Bounds on the lowest ²Σ⁺ and ⁴Σ⁺ levels of three electrons on three charges 5/4 (line with spacings R and 2R, R = 1.25 bohr)

Three electrons move in the continuum around fixed point charges: X(1), X(2) and X(3) lie on a line in that order, with spacings R and 2R, where R = 1.25. In atomic units Ĥ = h₁ + h₂ + h₃ + 1/r₁₂ + 1/r₁₃ + 1/r₂₃, with h = −∇²/2 − (5/4)/r_X(1) − (5/4)/r_X(2) − (5/4)/r_X(3). Energies omit the Coulomb energy among the centres, (25/16)/1.25 + (25/16)/2.5 + (25/16)/3.75 ≈ 2.292. The point group is C∞v, of whose rotations about the z axis only multiples of 45° are used to sort the states. In each of the sectors ²Σ⁺ (totally symmetric) and ⁴Σ⁺, the levels are E₀ ≤ E₁ ≤ …, with each multiplet counted once. Enclose E₀.

Bounds are rounded outwards (lower ones and ρ down, upper ones up). Percentage gaps come from the printed numbers.

The simplest bound unites the centres. With the hydrogen-like g_A = −∇²/2 − 3.75/r_A, h = (1/3)g_X(1) + (1/3)g_X(2) + (1/3)g_X(3), so dropping the repulsion and filling each g's shells gives at least −15.8203125 for doublets (1s² 2s) and −10.546875 for quartets (1s 2s 2p). The states of h below −0.314 are counted by the eigenvalues above 1 of its Birman–Schwinger kernel. Expanding that in 1518 Sturmians, with a bound on the rest, shows that eigenvalue number 32 is at most 0.975, so there are only 31: 11×σ + 6×π + 3×δ + φ. Gaussian orbitals |i⟩ approximate those, and 5×σ + 3×π + δ more allow for correlation. Bounds on their residuals prove h ≥ Σ eᵢ|i⟩⟨i| − 0.314(1 − P), where P projects on all 44. These are the main ones used below, with their radius about the centre of charge, their mean inverse distance from each kind of centre (which shows where they sit) and their e:

orbital | √⟨r²⟩ | ⟨1/r_X(1)⟩ | ⟨1/r_X(2)⟩ | ⟨1/r_X(3)⟩ | e
1σ | 1.42 | 1.11 | 1.29 | 0.35 | −2.3406
2σ | 2.13 | 0.50 | 0.52 | 1.06 | −1.6601
3σ | 2.24 | 0.81 | 0.80 | 0.62 | −1.2887
1π | 2.37 | 0.49 | 0.55 | 0.34 | −1.0882
4σ | 3.2 | 0.43 | 0.45 | 0.34 | −0.8843
5σ | 4.2 | 0.28 | 0.30 | 0.37 | −0.6994
1δ | 3.8 | 0.29 | 0.32 | 0.26 | −0.6308
6σ | 4.9 | 0.33 | 0.34 | 0.27 | −0.5820
1φ | 5.7 | 0.20 | 0.20 | 0.19 | −0.3990

Without repulsion a configuration has its bare energy, the sum of its e. Bazley's projection restores part of the repulsion: by Cauchy–Schwarz, 1/r₁₂ is at least the operator that is (Q r₁₂ Q)⁻¹ on a set Q of orbital pairs and 0 elsewhere. One use of it is to split Ĥ into pairs, as half the sum of hᵢ + hⱼ + 2/rᵢⱼ. Each term is then above −3.299 (³Σ⁺) as a triplet and −3.368 (¹Σ⁺) as a singlet. That gives (3/4)(−3.299 − 3.368) ≥ −5.001 for doublets, which have on average 3/2 pairs of each kind, and (3/2)(−3.299) ≥ −4.949 for quartets, whose three pairs are all triplets. With the three projected repulsions kept together, a state with an electron outside P is only known to lie above the other two electrons' bound plus that electron's −0.314. That is a ceiling on the bounds, at −3.913 − 0.314 = −4.227 for doublets and −3.632 − 0.314 = −3.946 for quartets. With all pairs in Q, the sectors with the lowest bounds are:

sector | lowest configuration | bare | configurations | E₀ ≥
²Σ⁺ | (1σ)² 2σ | −2.3406 − 2.3406 − 1.6601 = −6.3413 | 3328 | −4.822
²Π | (1σ)² 1π | −2.3406 − 2.3406 − 1.0882 = −5.7694 | 4741 | −4.243
²Δ | (1σ)² 1δ | −2.3406 − 2.3406 − 0.6308 = −5.3120 | 3508 | ceiling
²Φ | (1σ)² 1φ | −2.3406 − 2.3406 − 0.3990 = −5.0802 | 2349 | ceiling
²Σ⁻ | 1σ (1π)² | −2.3406 − 1.0882 − 1.0882 = −4.5170 | 1968 | ceiling
⁴Σ⁺ | 1σ 2σ 3σ | −2.3406 − 1.6601 − 1.2887 = −5.2894 | 1412 | −4.125
⁴Π | 1σ 2σ 1π | −2.3406 − 1.6601 − 1.0882 = −5.0889 | 2245 | −3.999
⁴Δ | 1σ 2σ 1δ | −2.3406 − 1.6601 − 0.6308 = −4.6315 | 1628 | ceiling
⁴Σ⁻ | 1σ (1π)² | −2.3406 − 1.0882 − 1.0882 = −4.5170 | 1076 | ceiling
⁴Φ | 1σ 2σ 1φ | −2.3406 − 1.6601 − 0.3990 = −4.3997 | 1085 | ceiling

The next bare energies in ²Σ⁺ are (1σ)² 3σ at −5.9699, 1σ (2σ)² at −5.6608 and (1σ)² 4σ at −5.5655. The next bare energies in ⁴Σ⁺ are 1σ 2σ 4σ at −4.8850, 1σ 2σ 5σ at −4.7001 and 1σ 2σ 6σ at −4.5827. With Q limited to pairs of the lowest orbitals (24 s in all), the ceiling and the first two levels' bounds are:

orbitals | ²Σ⁺ ceiling | E₀ ≥ | E₁ ≥ | ⁴Σ⁺ ceiling | E₀ ≥ | E₁ ≥
2 | −4.302 | −5.277 | −4.943 | −3.969 | −4.943 | −4.539
3 | −4.289 | −4.907 | −4.859 | −3.958 | −4.528 | −4.343
5 | −4.284 | −4.903 | −4.854 | −3.958 | −4.528 | −4.343
8 | −4.273 | −4.889 | −4.658 | −3.957 | −4.342 | −4.225
12 | −4.269 | −4.881 | −4.481 | −3.953 | −4.172 | −4.164
18 | −4.265 | −4.876 | −4.379 | −3.953 | −4.164 | −4.037
31 | −4.263 | −4.871 | −4.374 | −3.951 | −4.158 | ceiling
37 | −4.246 | −4.843 | −4.353 | −3.948 | −4.142 | ceiling
44 | −4.227 | −4.822 | −4.337 | −3.946 | −4.125 | ceiling

For a normalized ψ of K symmetrized correlated Gaussians, λ = ⟨Ĥ⟩ is an upper bound and r = (Ĥ − λ)ψ is the residual. If λ < ρ ≤ E₁, then (Ĥ − E₀)(Ĥ − ρ) ≥ 0, which gives Temple's E₀ ≥ λ − ‖r‖²/(ρ − λ). Even with half its kinetic energy, h is certified to stay above −3.4. So with T the electrons' kinetic energy and any s > 0, Ĥ + c ≥ (T + s)/2 for c = 10.2 + s/2. Dividing the product by Ĥ + c discounts the residual's short wavelengths, and gives the weighted bound E₀ ≥ λ − μ(ρ + c)/(ρ − λ) for a certified μ ≥ 2⟨r|(T + s)⁻¹|r⟩. Both norms are rounded up far enough to cover the rounding of λ.

²Σ⁺ has ρ = −4.337, s = 2 and c = 11.2:

K | λ | ‖r‖² | μ | Temple's bound | weighted bound | seconds
4 | −4.682 | 2.72 | 0.159 | −12.57 | −7.845 | 0.2
8 | −4.731 | 1.88 | 0.0703 | −9.51 | −5.956 | 0.3
16 | −4.759 | 1.32 | 0.0329 | −7.89 | −5.295 | 0.8
32 | −4.772 | 0.930 | 0.0137 | −6.91 | −4.989 | 1.9
64 | −4.7773 | 0.554 | 0.00414 | −6.04 | −4.8419 | 7.0
128 | −4.7788 | 0.309 | 0.00116 | −5.479 | −4.7969 | 25
256 | −4.77922 | 0.163 | 0.000254 | −5.148 | −4.78317 | 99

In the last row ρ − λ = 0.44222, so the weighted bound subtracts 0.000254·6.863/0.44222 ≤ 0.00395.

⁴Σ⁺ has ρ = −3.946, s = 2 and c = 11.2:

K | λ | ‖r‖² | μ | Temple's bound | weighted bound | seconds
4 | −3.959 | 2.59 | 0.186 | −203.2 | −107.747 | 0.2
8 | −4.037 | 2.05 | 0.104 | −26.6 | −12.328 | 0.4
16 | −4.082 | 1.49 | 0.0446 | −15.1 | −6.461 | 0.9
32 | −4.101 | 0.966 | 0.0177 | −10.34 | −4.930 | 2.2
64 | −4.108 | 0.596 | 0.00544 | −7.79 | −4.352 | 7.4
128 | −4.1105 | 0.325 | 0.00152 | −6.09 | −4.1776 | 25
256 | −4.1111 | 0.176 | 0.000337 | −5.18 | −4.1260 | 92

In the last row ρ − λ = 0.1651, so the weighted bound subtracts 0.000337·7.254/0.1651 ≤ 0.0149.

Here are the lower bounds together. In brackets is each one's gap to the best upper bound, relative to the ionization energy (the ion's ground energy, from a separate trial function, less this level's upper bound: −3.882 + 4.779 = 0.897 for ²Σ⁺) and the mean electron repulsion (1.089 for ⁴Σ⁺).

method | ²Σ⁺ | ⁴Σ⁺
united centres | −15.821 (1231%) | −10.547 (591%)
bare | −6.3413 (174%) | −5.2894 (108%)
pairs | −5.001 (25%) | −4.949 (77%)
Bazley, 44 orbitals | −4.822 (4.8%) | −4.125 (1.3%)
Temple | −5.148 (41%) | −5.18 (98%)
weighted | −4.78317 (0.44%) | −4.1260 (1.4%)
E₀ ∈ | [−4.78317, −4.77922] | [−4.125, −4.1111]

⁴Σ⁺ − ²Σ⁺ is in [0.65422, 0.67207], and the first row whose bound on ⁴Σ⁺ proves that order is "Bazley, 44 orbitals". Adding at most 2.292 for the centres puts ²Σ⁺ below −2.487, at least 0.143 below separated centres with one 1s electron on a charge 5/4, one 1s electron on another charge 5/4 and one 1s electron on another charge 5/4 (−25/32 − 25/32 − 25/32 = −2.34375), which is not the only way to break up. Adding at least 2.291 for the centres puts ⁴Σ⁺ above −1.834, at least 0.509 above separated centres with one 1s electron on a charge 5/4, one 1s electron on another charge 5/4 and one 1s electron on another charge 5/4. The lowest doublet is ²Σ⁺, as the same methods give ²Π ≥ −4.243 and at least −4.227 in every other sector. The lowest quartet is ⁴Σ⁺, as the same methods give ⁴Π ≥ −3.999 and at least −3.946 in every other sector. The last trial functions have these means, which are not bounds (Σ runs over the electrons or their pairs, and equivalent centres are averaged):

state | kinetic energy | r₁₂ | Σ1/rᵢⱼ | Σ1/r_X(1) | Σ1/r_X(2) | Σ1/r_X(3)
²Σ⁺ | 2.636 | 2.85 | 1.396 | 2.481 | 2.643 | 1.925
⁴Σ⁺ | 2.928 | 3.35 | 1.089 | 2.195 | 2.372 | 1.936